Closing an energy window from both sides: one C=O bond and two C–C σ bonds of the molecule CC(=O)C1CC1 with its C2–C4 bond stretched to 2.25 Å

The molecule C₅H₈O (SMILES CC(=O)C1CC1, with its heavy atoms numbered from the left), with its C2–C4 bond stretched from 1.48 to 2.25 Å. Bond lengths in Å: C2–O 1.21; C4–C6 1.51. We keep 8 electrons in 8 localized RHF/6-31G orbitals, and freeze the other 38. Filled in the mean field: 1 = σ(C2–O), 2 = σ(C4–C6), 3 = π(C2–O), 4 = σ(C2–C4). Empty: 5 = σ*(C2–C4), 6 = π*(C2–O), 7 = σ*(C4–C6), 8 = σ*(C2–O).

H = Σ h_pq E_pq + ½ Σ (pq|rs)(E_pq E_rs − δ_qr E_ps), where E_pq = a_p†a_q + b_p†b_q, and a and b annihilate up and down electrons. Our bounds are for this finite model, defined by these rounded integrals, with h_pq = h_qp, (pq|rs) = (qp|rs) = (rs|pq) and all others zero. Repulsion integrals under 12 were replaced by their mean field. All energies are in millihartree.
h11 = −4419, h22 = −2664, h33 = −3254, h44 = −2947, h55 = −2714, h66 = −2890, h77 = −1817, h88 = −2714, h12 = −2, h14 = −86, h15 = 22, h18 = 156, h23 = 8, h24 = −57, h25 = 66, h26 = −16, h27 = −201, h36 = 77, h45 = −249, h47 = −41, h48 = −99, h57 = 37, h58 = −100, h67 = 19, h78 = −14
(11|11) = 901, (11|22) = 180, (11|33) = 632, (11|44) = 351, (11|55) = 388, (11|66) = 575, (11|77) = 176, (11|88) = 759, (22|22) = 643, (22|33) = 170, (22|44) = 331, (22|55) = 354, (22|66) = 188, (22|77) = 597, (22|88) = 182, (33|33) = 588, (33|44) = 302, (33|55) = 329, (33|66) = 517, (33|77) = 167, (33|88) = 573, (44|44) = 513, (44|55) = 486, (44|66) = 378, (44|77) = 329, (44|88) = 367, (55|55) = 503, (55|66) = 390, (55|77) = 357, (55|88) = 397, (66|66) = 561, (66|77) = 184, (66|88) = 565, (77|77) = 601, (77|88) = 179, (88|88) = 701
(13|13) = 74, (15|15) = 16, (16|16) = 27, (18|18) = 174, (24|24) = 14, (25|25) = 16, (27|27) = 150, (36|36) = 156, (38|38) = 31, (45|45) = 153, (46|46) = 25, (47|47) = 14, (48|48) = 18, (56|56) = 21, (57|57) = 19, (58|58) = 24, (68|68) = 42
(11|15) = −34, (11|18) = −94, (11|25) = −12, (11|27) = 16, (11|36) = −69, (11|45) = 121, (11|48) = 34, (11|58) = 27, (22|15) = 14, (22|26) = 16, (22|36) = 18, (22|45) = −103, (22|47) = 29, (33|15) = −22, (33|18) = −86, (33|27) = 14, (33|36) = −105, (33|45) = 88, (33|48) = 23, (33|58) = 18, (44|14) = 14, (44|15) = 21, (44|18) = 55, (44|24) = 18, (44|25) = −21, (44|27) = 70, (44|36) = 72, (44|45) = 23, (55|15) = 16, (55|18) = 41, (55|24) = 15, (55|25) = −17, (55|27) = 84, (55|36) = 52, (66|25) = −12, (66|27) = 21, (66|36) = 14, (66|45) = 126, (77|15) = 14, (77|26) = 14, (77|36) = 18, (77|45) = −107, (77|47) = 22, (88|15) = −26, (88|18) = −53, (88|25) = −12, (88|27) = 19, (88|36) = −36, (88|45) = 128, (88|48) = 18, (88|58) = 12
(13|46) = 16, (13|56) = 12, (13|68) = 47, (14|18) = 15, (14|36) = 12, (14|45) = 15, (15|18) = 19, (15|36) = 16, (16|38) = 28, (18|36) = 125, (18|45) = 33, (18|48) = −13, (18|58) = −19, (24|25) = −14, (24|27) = 16, (24|57) = −12, (25|57) = 15, (27|45) = −41, (34|46) = 14, (34|56) = 12, (36|45) = 35, (36|48) = −14, (36|58) = −17, (46|56) = 21, (46|68) = 13, (47|57) = −14, (48|58) = 18

We want a narrow window on the energy E of the lowest singlet. Is the lower bound or the trial state more at fault? The variational 2-RDM (two-electron reduced density matrix) lower bound, or bootstrap, is a semidefinite program. Its unknowns are the one- and two-body moments (expectation values), and it minimizes ⟨H⟩ under conditions that the true state meets. The moments that it finds, the minimizer, need not be those of any state. They can be taken real, and averaged over spin rotations. We start with the sum rules ⟨N⟩ = 8, ⟨E_pq N⟩ = 8⟨E_pq⟩ and ⟨S²⟩ = 0, and with ⟨O†O⟩ ≥ 0 for every O that removes two electrons (the P condition), adds two (Q) or moves one (G). At each step we try further conditions, going on to larger ones, up to a limit, if none gains much. We shortlist them by their results, and from that list keep the cheapest that gains at least two thirds as much as the best. We then try some larger trial states, and take the smallest that would gain more than that condition did. As if full CI were out of reach, we allow at most 1499 coefficients.

For orbital 1, say, α1 = a1†a1, β1 = b1†b1, α1′ = 1 − α1, n1 = E11, m1 = 2 − n1, S1 is its spin, and z1, s1 and d1 project on zero, single and double occupation. A configuration lists the number of electrons in each orbital. The upper bound comes from a cheap configuration-interaction (CI) trial state, here CI in the configurations 22220000, 22202000, 22020200, 12120101, 20220020, 02220002, 22111100, 21211010, 12211001 and 22200200, at −16331.020. Its main configurations, with their weights rounded down, are 22220000 93.4%, 22202000 2.6%, 22020200 1.9%, 20220020 0.69%, 12120101 0.63%, 02220002 0.23%. We start from the minimizer's likeliest configuration, and add others, now and later, in order of their gains in perturbation theory. Numbers are computed in floating point unless they are called proved. Proved bounds are rounded outwards. Unproved energies and gains can be off by 1 in their last digit, as we round them so that they add up. Working uses the printed numbers, an expectation value given without working uses the unrounded moments, and a 0 may be a small number rounded.

Step 1. P, Q and G give −16350.255, which leaves a gap of 19.235. We show a few of the moments, rounded, in units of 10⁻⁴. We mostly pick ones that differ a lot from the trial state's, or that a test below depends on.
moment | meaning | trial state | minimizer
m3 | holes in π(C2–O) | 460 | 825
n6 | electrons in π*(C2–O) | 468 | 826
z1 | σ(C2–O) empty | 24 | 43
m3n6 | holes in π(C2–O) times electrons in π*(C2–O) | 842 | 1496
S1·S6 | spin correlation of σ(C2–O) and π*(C2–O) | 15 | 27
E53² | a pair from π(C2–O) to σ*(C2–C4) | 0 | 732
E63² | a pair from π(C2–O) to π*(C2–O) | −2670 | −3408
Against the trial state, the minimizer changes the terms of H that move no electrons by +36.23. Among the others, it saves most on moving a pair from π(C2–O) to π*(C2–O) (−11.51), then a pair from σ(C2–C4) to σ*(C2–C4) (−7.97), then two electrons from σ(C2–O) and π(C2–O) to π*(C2–O) and σ*(C2–O) (−6.26).
With K = n5 + n6 + n7 + n8 electrons excited, ⟨K(K − 1)⟩/⟨K⟩ would be 1 for double excitations alone. It is 1.00 in the trial state and 1.88 in the minimizer, whose excitations come in larger bunches.

Erdahl's T1 condition is ⟨O†O + OO†⟩ ≥ 0 for any sum O of products of three annihilators. The three-body terms cancel. T2 is like T1, but for products of a creator followed by two annihilators. The negative eigenvalues of the whole T1 matrix, over spin orbitals, add up to −2939 in those units, with most weight on products of the orbitals 456 (12%), 237 (6%), 345 (5%) and 138 (5%). Those of T2 add up to −13982, led by 3†45 (4%), 6†45 (3%), 6†36 (3%) and 5†36 (3%).

To find the numbered tests, we scan thousands of simple inequalities at the minimizer, and pick a few that it breaks, favouring short ones with a large estimated gain.

(1) This tests the amplitude for moving a pair from σ(C2–C4) to σ*(C2–C4) with the T1 operators u = a3b3a6, v = a4b4a6 and w = a5b5a6, writing (u,v) for ⟨u†v + vu†⟩.
(u,u) = ⟨α3β3α6 + α3′β3′α6′⟩ = ⟨½ n6 + z3 − ½ m3n6⟩ = ½(826) + 334 − ½(1496) = −1, which is already impossible
(v,v) = ⟨α4β4α6 + α4′β4′α6′⟩ = ⟨½ n6 + z4 − ½ m4n6⟩ = ½(826) + 388 − ½(439) = 581.5
(w,w) = ⟨α5β5α6 + α5′β5′α6′⟩ = ⟨1 − n5 − ½ n6 + d5 + ½ n5n6⟩ = 10000 − 811 − ½(826) + 387 + ½(422) = 9374
(u,v) = ⟨a4†b4†b3a3⟩ = ⟨½ E43²⟩ = ½(35) = 17.5
(u,w) = ⟨a5†b5†b3a3⟩ = ⟨½ E53²⟩ = ½(732) = 366
(v,w) = ⟨a5†b5†b4a4⟩ = ⟨½ E54²⟩ = ½(−3694) = −1847
For O = 13u − 4v − w, (O,O) = 169(−1) + 16(581.5) + 9374 − 104(17.5) − 26(366) + 8(−1847) = −7603, which is impossible. The trial state gives 2498. Mixing in 7603/10101 ≈ 75% of the trial state would repair it, so alone it can close at most that much of the gap.

(2) The spin of π*(C2–O) can couple to σ(C2–O) only while that holds one electron, and S1·S6 is −¾ in a singlet and ¼ in a triplet. So S1·S6 ≤ ¼ s1.
⟨¼ s1 − S1·S6⟩ = ¼(75) − 27 = −8.25, which is impossible. The trial state gives 1.6.

T2′ extends T2 by letting each of its two squares add its own single annihilators, on any of the same orbitals, to O. Braces limit O to some orbitals. Three sets in braces give the orbitals for each of O's three factors. We can ask that a few orbitals have a positive reduced density matrix, with only the electron numbers and spins that the other orbitals can complete. Its higher moments are new unknowns, shared with any other condition on those orbitals.
A condition's cost is its number of Lagrange multipliers: one for an equation or inequality, and r(r + 1)/2 for each spin block with r rows, which makes 6304 for P, Q and G. Its least eigenvalue is that of its matrix at the current minimizer, in the moments' units, with a row for each distinct product of operators. Its gain is the rise in the bound when we add it and solve again. A density matrix has a row for each allowed state. Higher moments are chosen to make the least eigenvalue as large as possible, even where kept conditions share them.
To search for good orbitals for a type of condition, we estimate the gains of many choices, solve with up to three of the most promising, and list the best. Other candidates may just take the orbitals of a numbered test. In all we solve with 11 conditions, and list 7.
condition | cost | least eigenvalue | gain
(1) alone | 1 | – | 0.484
T1 on {6}{3,4,5}{3,4,5} | 51 | −49 | 0.612
(2) for every choice of orbitals | 56 | – | 0.144
density matrix of {4,5,6} | 105 | −4.6 | 0.971
T1 on {3,4,5,6} | 220 | −63 | 1.372
T2′ on {4,5,6} | 606 | −63 | 0.759
T1 on {1,4,5}{3,5,6}{3,5,6,8} | 981 | −64 | 2.203
We keep T1 on {1,4,5}{3,5,6}{3,5,6,8}, and the gap falls to 17.032.

We can also lower the upper bound. The trial state has 14 coefficients, one for each spin-adapted configuration, and we try some with more.
trial state | coefficients | fall in energy
the same CI with 22120100 and 22002200 added | 16 | 3.383
CI with no singly occupied orbital (DOCI) | 70 | −15.652
multireference CISD (up to two electrons moved from 22220000 or 22202000) | 261 | 8.526
CISDT (up to three electrons moved from 22220000) | 569 | 5.944
We move to the same CI with 22120100 and 22002200 added, at −16334.403, and the gap falls to 13.649.

Step 2.
moment | meaning | trial state | minimizer
m3 | holes in π(C2–O) | 588 | 766
n6 | electrons in π*(C2–O) | 594 | 777
m2n5 | holes in σ(C4–C6) times electrons in σ*(C2–C4) | 16 | 189
n6n7 | electrons in π*(C2–O) times electrons in σ*(C4–C6) | 0 | 165
E81E63 | electrons from σ(C2–O) to σ*(C2–O) and from π(C2–O) to π*(C2–O) | −1435 | −1638
⟨K(K − 1)⟩/⟨K⟩ is 1.65, against 1.03 in the trial state.

The negative eigenvalues of T1 add up to −1812, led by 456 (11%), 237 (10%), 257 (7%) and 245 (4%). Those of T2 add up to −8097, led by 3†45 (3%), 6†27 (3%), 6†36 (2%) and 5†56 (2%).

(3) An odd number of electrons in σ(C4–C6), σ*(C2–C4) and σ*(C4–C6) leaves a net spin. With Y = m2 − n5 − n7 + 1 and T = S2 − S5 + S7, Y + 2Tz is odd, so its square is at least 1, and averaging over rotations gives 3Y² + 4T² ≥ 3.
⟨Y²⟩ = ⟨1 + 3 m2 − n5 − n7 + 2 z2 + 2 d5 + 2 d7 − 2 m2n5 − 2 m2n7 + 2 n5n7⟩ = 10000 + 3(203) − 787 − 200 + 2(91) + 2(370) + 2(89) − 2(189) − 2(375) + 2(140) = 9874
⟨T²⟩ = ⟨¾ s2 + ¾ s5 + ¾ s7 − 2 S2·S5 + 2 S2·S7 − 2 S5·S7⟩ = ¾(20) + ¾(48) + ¾(23) − 2(−14) + 2(−15) − 2(13) ≈ 40
⟨3Y² + 4T² − 3⟩ = 3(9874) + 4(40) − 30000 = −218, which is impossible. The trial state gives 4.1.

(4) This tests the amplitude for moving an electron from σ(C4–C6) to σ*(C2–C4) with the T2 operators u = a6†a2a7, v = a6†a5a7 and w = b6†b5a7.
(u,u) = ⟨α2α6′α7 + α2′α6α7′⟩ = ⟨½ n7 + ¼ m2n6 − ¼ m2n7 − ¼ n6n7 − ⅓ S2·S6 + ⅓ S2·S7 − ⅓ S6·S7⟩ = 1
(v,v) = ⟨α5α6′α7 + α5′α6α7′⟩ = ⟨½ n6 − ¼ n5n6 + ¼ n5n7 − ¼ n6n7 − ⅓ S5·S6 + ⅓ S5·S7 − ⅓ S6·S7⟩ = 342
(w,w) = ⟨β5β6′α7 + β5′β6α7′⟩ = ⟨½ n6 − ¼ n5n6 + ¼ n5n7 − ¼ n6n7 − ⅓ S5·S6 − ⅓ S5·S7 + ⅓ S6·S7⟩ = 324
(u,v) = ⟨−a5†a2α6 + a5†a2α7⟩ = ⟨−⅙ E52n6 + ⅙ E52n7 + ⅙ E62E56 − ⅙ E72E57⟩ = −84
(u,w) = ⟨a6†b5†b6a2⟩ = ⟨⅙ E52n6 + ⅓ E62E56⟩ = 11
(v,w) = ⟨a5†b6†b5a6⟩ = ⟨−⅔ S5·S6⟩ = 13
For O = 14u + 3v − w, (O,O) = 196(1) + 9(342) + 324 + 84(−84) − 28(11) − 6(13) = −3844, which is impossible. The trial state gives 2882.

Doublet or quartet limits O to that spin.
We solve with 19 conditions, and list 9. From a long list like this one we also drop some at random, but never the best of all.
condition | cost | least eigenvalue | gain
T2 on {6}†{7}{2,5} | 13 | −25 | 0.250
density matrix of {2,5,7} | 105 | −1.4 | 0.450
(3) for every choice of orbitals | 168 | – | 0.086
T1 on {3,4,5,6} | 220 | −14 | 0.274
quartet T2 on {2,4,5,7} | 300 | −29 | 0.536
density matrix of {2,5,6,7} | 945 | −1.1 | 0.867
density matrix of {2,4,5,7} | 945 | −0.89 | 1.085
quartet T2 on {2,4,5,7}†{2,4,5,6,7}{3,4,5,6,7} | 1830 | −44 | 0.973
T1 on {1,3,4,5,6,8} | 2695 | −29 | 1.959
We keep T1 on {1,3,4,5,6,8}, and the gap falls to 11.690.

trial state | coefficients | fall in energy
CI with a fixed number of electrons in each group of orbitals (2 in {1,8}, 2 in {2,7}, 2 in {3,6}, 2 in {4,5}) | 150 | 4.859
CISD (up to two electrons moved from 22220000) | 153 | 1.239
multireference CISD (up to two electrons moved from 22220000 or 22202000) | 261 | 5.143
CISDT (up to three electrons moved from 22220000) | 569 | 2.561
We move to CI with a fixed number of electrons in each group of orbitals (2 in {1,8}, 2 in {2,7}, 2 in {3,6}, 2 in {4,5}), at −16339.262, and the gap falls to 6.831.

Step 3.
moment | meaning | trial state | minimizer
m2n6 | holes in σ(C4–C6) times electrons in π*(C2–O) | 12 | 160
m3n7 | holes in π(C2–O) times electrons in σ*(C4–C6) | 12 | 130
n6n7 | electrons in π*(C2–O) times electrons in σ*(C4–C6) | 12 | 156
E63² | a pair from π(C2–O) to π*(C2–O) | −3207 | −3318
E52m3 | an electron from σ(C4–C6) to σ*(C2–C4), times holes in π(C2–O) | 0 | 350
Against the trial state, the minimizer changes the terms of H that move no electrons by +10.51. Among the others, it saves most on moving a pair from π(C2–O) to π*(C2–O) (−1.73), then two electrons from σ(C2–O) and π(C2–O) to π*(C2–O) and σ*(C2–O) (−1.34), then a pair from σ(C2–C4) to σ*(C2–C4) (−1.19).
⟨K(K − 1)⟩/⟨K⟩ is 1.54, against 1.10 in the trial state.

The negative eigenvalues of T1 add up to −1270, led by 456 (13%), 237 (13%), 257 (7%) and 245 (6%). Those of T2 add up to −5836, led by 6†27 (3%), 3†45 (3%), 5†27 (3%) and 4†27 (3%).

(5) This tests the amplitude for moving an electron from σ(C4–C6) to σ*(C2–C4) with the T1 operators u = a2a3a7 and v = a3a5a7.
(u,u) = ⟨α2α3α7 + α2′α3′α7′⟩ = ⟨½ n7 + ¼ m2m3 − ¼ m2n7 − ¼ m3n7 + ⅓ S2·S3 + ⅓ S2·S7 + ⅓ S3·S7⟩ = ½(199) + ¼(135) − ¼(376) − ¼(130) + ⅓(4) + ⅓(−14) + ⅓(−5) = 1.75
(v,v) = ⟨α3α5α7 + α3′α5′α7′⟩ = ⟨½ m3 − ¼ m3n5 − ¼ m3n7 + ¼ n5n7 + ⅓ S3·S5 + ⅓ S3·S7 + ⅓ S5·S7⟩ = ½(740) − ¼(169) − ¼(130) + ¼(171) + ⅓(9) + ⅓(−5) + ⅓(10) ≈ 343
(u,v) = ⟨a5†a2α3′ − a5†a2α7⟩ = ⟨⅙ E52m3 − ⅙ E52n7 + ⅙ E53E32 + ⅙ E72E57⟩ = ⅙(350) − ⅙(−2) + ⅙(189) + ⅙(−4) = 89.5
For O = 6u − v, (O,O) = 36(1.75) + 343 − 12(89.5) = −668, which is impossible. The trial state gives 330.

(6) This tests the amplitude for moving an electron from σ(C4–C6) to σ*(C2–C4) with the T2′ operators u = a5†a2a7, v = α3′a7 and w = β3′a7.
(u,u) = ⟨α2α5′α7 + α2′α5α7′⟩ = ⟨½ n7 + ¼ m2n5 − ¼ m2n7 − ¼ n5n7 − ⅓ S2·S5 + ⅓ S2·S7 − ⅓ S5·S7⟩ = ½(199) + ¼(181) − ¼(376) − ¼(171) − ⅓(−14) + ⅓(−14) − ⅓(10) ≈ 4.7
(v,v) = ⟨α3′α7 + α3′α7′⟩ = ⟨½ m3⟩ = ½(740) = 370
(w,w) = ⟨β3′α7 + β3′α7′⟩ = ⟨½ m3⟩ = ½(740) = 370
(u,v) = ⟨a5†a2α3′⟩ = ⟨⅙ E52m3 + ⅙ E53E32⟩ = ⅙(350) + ⅙(189) ≈ 90
(u,w) = ⟨a5†a2β3′⟩ = ⟨⅓ E52m3 − ⅙ E53E32⟩ = ⅓(350) − ⅙(189) ≈ 85
(v,w) = ⟨α3′β3′⟩ = ⟨z3⟩ = 294
For O = 10u − v − w, (O,O) = 100(4.7) + 370 + 370 − 20(90) − 20(85) + 2(294) = −1702, which is impossible. The trial state gives 1247. So alone it can close at most 1702/2949 ≈ 58% of the gap.

We solve with 17 conditions, and list 9.
condition | cost | least eigenvalue | gain
(6) alone | 1 | – | 0.178
T2′ on {3,5}†{7}{2,3} | 146 | −27 | 0.258
T1 on {2,3,5,7} | 220 | −21 | 0.438
density matrix of {2,4,5,7} | 945 | −0.92 | 1.068
density matrix of {2,3,5,7} | 945 | −1.1 | 0.734
T1 on {2,3,4,5,6,7} | 2695 | −37 | 1.054
T1 on {4,5,7}{1,2,4,5}{2,3,5,6,7,8} | 5168 | −37 | 1.067
T1 on {1,2,3,4,5,6,7} | 6958 | −39 | 1.133
T2′ on {2,4,5,7}†{2,4,5}{2,3,4,6,7} | 7962 | −49 | 1.060
We keep the density matrix of {2,4,5,7}, and the gap falls to 5.763.

trial state | coefficients | fall in energy
the same CI with 12121100, 22110101 and 22020002 added | 155 | 1.308
multireference CISD (up to two electrons moved from 22220000 or 22202000) | 261 | 0.284
multireference CISD (up to two electrons moved from 22220000, 22202000 or 22020200) | 366 | 2.587
CISDTQ (up to four electrons moved from 22220000) | 1195 | 3.287
We move to the same CI with 12121100, 22110101 and 22020002 added, at −16340.570, and the gap falls to 4.455.

Step 4.
moment | meaning | trial state | minimizer
m2n6 | holes in σ(C4–C6) times electrons in π*(C2–O) | 12 | 137
n6n7 | electrons in π*(C2–O) times electrons in σ*(C4–C6) | 12 | 134
E54² | a pair from σ(C2–C4) to σ*(C2–C4) | −3573 | −3658
E63² | a pair from π(C2–O) to π*(C2–O) | −3176 | −3293
E62n7 | an electron from σ(C4–C6) to π*(C2–O), times electrons in σ*(C4–C6) | 0 | −16
⟨K(K − 1)⟩/⟨K⟩ is 1.35, against 1.09 in the trial state.

The negative eigenvalues of T1 add up to −689, led by 237 (8%), 267 (7%), 456 (7%) and 245 (6%). Those of T2 add up to −3081, led by 6†36 (4%), 6†27 (3%), 5†27 (2%) and 3†36 (2%).

(7) This tests the amplitude for moving an electron from σ(C4–C6) to π*(C2–O) with the T1 operators u = a2b2a7 and v = a2b6a7.
(u,u) = ⟨α2β2α7 + α2′β2′α7′⟩ = ⟨½ n7 + z2 − ½ m2n7⟩ = ½(192) + 85 − ½(356) = 3
(v,v) = ⟨α2β6α7 + α2′β6′α7′⟩ = ⟨½ m2 − ¼ m2n6 − ¼ m2n7 + ¼ n6n7 − ⅓ S2·S6 + ⅓ S2·S7 − ⅓ S6·S7⟩ = ½(194) − ¼(137) − ¼(356) + ¼(134) − ⅓(−17) + ⅓(−15) − ⅓(17) = 2.25
(u,v) = ⟨−b6†b2α2′ + b6†b2α7⟩ = ⟨−½ E62m2 + ⅓ E62n7 + ⅙ E72E67⟩ = −½(5) + ⅓(−16) + ⅙(5) = −7
For O = u + v, (O,O) = 3 + 2.25 + 2(−7) = −8.75, which is impossible. The trial state gives 0.1.

We solve with 11 conditions, and list 9.
condition | cost | least eigenvalue | gain
(7) with any coefficients | 3 | −4.8 | 0.015
T1 on {2}{7}{2,6} | 7 | −12 | 0.018
T1 on {1,2,3,4,5,6,7} | 6958 | −24 | 0.150
T1 on {2,3,4,5,6,7,8} | 6958 | −24 | 0.158
T2′ on {2,4,5,6,7} | 10455 | −29 | 0.211
T1 on {1,2,3,4}{1,2,3,4,5,6,7}{1,2,3,4,5,7,8} | 11248 | −24 | 0.179
all of T1 | 15792 | −25 | 0.318
T2′ on {1,2,4,5,6,7}†{2,3,4,6,7}{2,3,4,5,6,7} | 29295 | −43 | 0.303
T2′ on {1,3,4,5,6,8} | 30201 | −25 | 1.308
The last addition has cut the gain of T1 on {1,2,3,4,5,6,7} from 1.133 to 0.150. We keep T2′ on {1,3,4,5,6,8}, and the gap falls to 3.147.

trial state | coefficients | fall in energy
the same CI with 22200200, 12212000 and 02221001 added | 158 | 0.866
the same CI with 22200200, 12212000, 02221001, 02220200, 12210002, 22010201, 20222000 and 02222000 added | 163 | 1.398
CI with at most two singly occupied orbitals | 630 | −21.731
CISDTQ (up to four electrons moved from 22220000) | 1195 | 1.979
We move to the same CI with 22200200, 12212000, 02221001, 02220200, 12210002, 22010201, 20222000 and 02222000 added, at −16341.968, and the gap falls to 1.749.

Step 5.
moment | meaning | trial state | minimizer
m2n6 | holes in σ(C4–C6) times electrons in π*(C2–O) | 12 | 149
n6n7 | electrons in π*(C2–O) times electrons in σ*(C4–C6) | 12 | 148
E54² | a pair from σ(C2–C4) to σ*(C2–C4) | −3591 | −3660
E63² | a pair from π(C2–O) to π*(C2–O) | −3163 | −3196
E52n6 | an electron from σ(C4–C6) to σ*(C2–C4), times electrons in π*(C2–O) | 0 | 119
Against the trial state, the minimizer changes the terms of H that move no electrons by +4.21. Among the others, it saves most on moving a pair from σ(C2–C4) to σ*(C2–C4) (−1.05), then a pair from π(C2–O) to π*(C2–O) (−0.51), then two electrons from σ(C4–C6) and σ(C2–C4) to σ*(C2–C4) and σ*(C4–C6) (−0.48).
⟨K(K − 1)⟩/⟨K⟩ is 1.30, against 1.10 in the trial state.

The negative eigenvalues of T1 add up to −712, led by 267 (11%), 237 (8%), 245 (7%) and 236 (7%). Those of T2 add up to −2958, led by 6†36 (3%), 6†27 (3%), 3†27 (3%) and 2†26 (3%).

(8) This tests the amplitude for moving an electron from σ(C4–C6) to π*(C2–O) with the T2 operators u = b6†a2a7, v = b2†a2a7 and w = b6†a5a7.
(u,u) = ⟨α2β6′α7 + α2′β6α7′⟩ = ⟨½ n7 + ¼ m2n6 − ¼ m2n7 − ¼ n6n7 + ⅓ S2·S6 + ⅓ S2·S7 + ⅓ S6·S7⟩ = 2
(v,v) = ⟨α2β2′α7 + α2′β2α7′⟩ = ⟨½ m2 − z2 + ⅔ S2·S7⟩ = 2
(w,w) = ⟨α5β6′α7 + α5′β6α7′⟩ = ⟨½ n6 − ¼ n5n6 + ¼ n5n7 − ¼ n6n7 + ⅓ S5·S6 + ⅓ S5·S7 + ⅓ S6·S7⟩ = 300
(u,v) = ⟨b6†b2α2′ − b6†b2α7⟩ = ⟨½ E62m2 − ⅓ E62n7 − ⅙ E72E67⟩ = 6
(u,w) = ⟨−a5†a2β6 + a5†a2α7⟩ = ⟨−⅓ E52n6 + ⅙ E52n7 − ⅙ E62E56 − ⅙ E72E57⟩ = −27
(v,w) = ⟨−a2†b6†b2a5⟩ = ⟨⅙ E65m2 − ⅓ E62E25⟩ = −1
For O = 11u − 9v + w, (O,O) = 121(2) + 81(2) + 300 − 198(6) + 22(−27) − 18(−1) = −1060, which is impossible. The trial state gives 360.

We solve with 7 conditions, and list 6.
condition | cost | least eigenvalue | gain
density matrix of {2,5,6,7} | 945 | −0.51 | 0.184
T2 on {2,5,6,7} | 2380 | −21 | 0.117
T2′ on {2,4,5,6,7} | 10455 | −34 | 0.196
quartet T2 on {1,2,4,5,6,7,8} | 10878 | −22 | 0.092
T1 on {1,3,4,5,6}{2,4,5,7,8}{3,5,6,7,8} | 11022 | −28 | 0.119
all of T1 | 15792 | −30 | 0.202
We keep the density matrix of {2,5,6,7}, and the gap falls to 1.565.

trial state | coefficients | fall in energy
the same CI with 22101101, 22200002 and 12021200 added | 167 | 0.174
the same CI with 22101101, 22200002, 12021200, 22200020, 22201010, 22201001, 21212000 and 02021201 added | 172 | 0.385
CISDTQ (up to four electrons moved from 22220000) | 1195 | 0.581
We move to the same CI with 22101101, 22200002, 12021200, 22200020, 22201010, 22201001, 21212000 and 02021201 added, at −16342.353, and the gap falls to 1.180.

We stop here, as the conditions' gains have become small next to their total so far.

These five additions cost 35767. Leaving out each addition in turn would lose 0.000, 0.000, 0.467, 1.309 and 0.184. So T1 on {1,3,4,5,6,8}, for one, could now be dropped. For comparison, with the last trial state, P, Q and G would leave 2.414 with all of T1 at a cost of 15792, or 0.606 with all of T2′ at a cost of 164856.

For the conditions that we kept, the Lagrange multipliers write H as a constant plus terms with nonnegative expectation values (a sum-of-squares certificate, too long to print). Rounding them and the trial state, checking in exact arithmetic and rounding the result outwards proves −16343.534 ≤ E ≤ −16342.352.
Evaluating the certificate in the trial state shows where the remaining gap is, rounded so as to add up: 0.028 in P, 0.016 in Q, 0.580 in G, 0.002 in T1 on {1,3,4,5,6,8}, 0.083 in the density matrix of {2,4,5,7}, 0.342 in T2′ on {1,3,4,5,6,8} and 0.129 in the density matrix of {2,5,6,7}. The other condition has under 0.001. Full CI, which is affordable here, gives −16342.708, so 0.355 of the gap is the trial state's own error.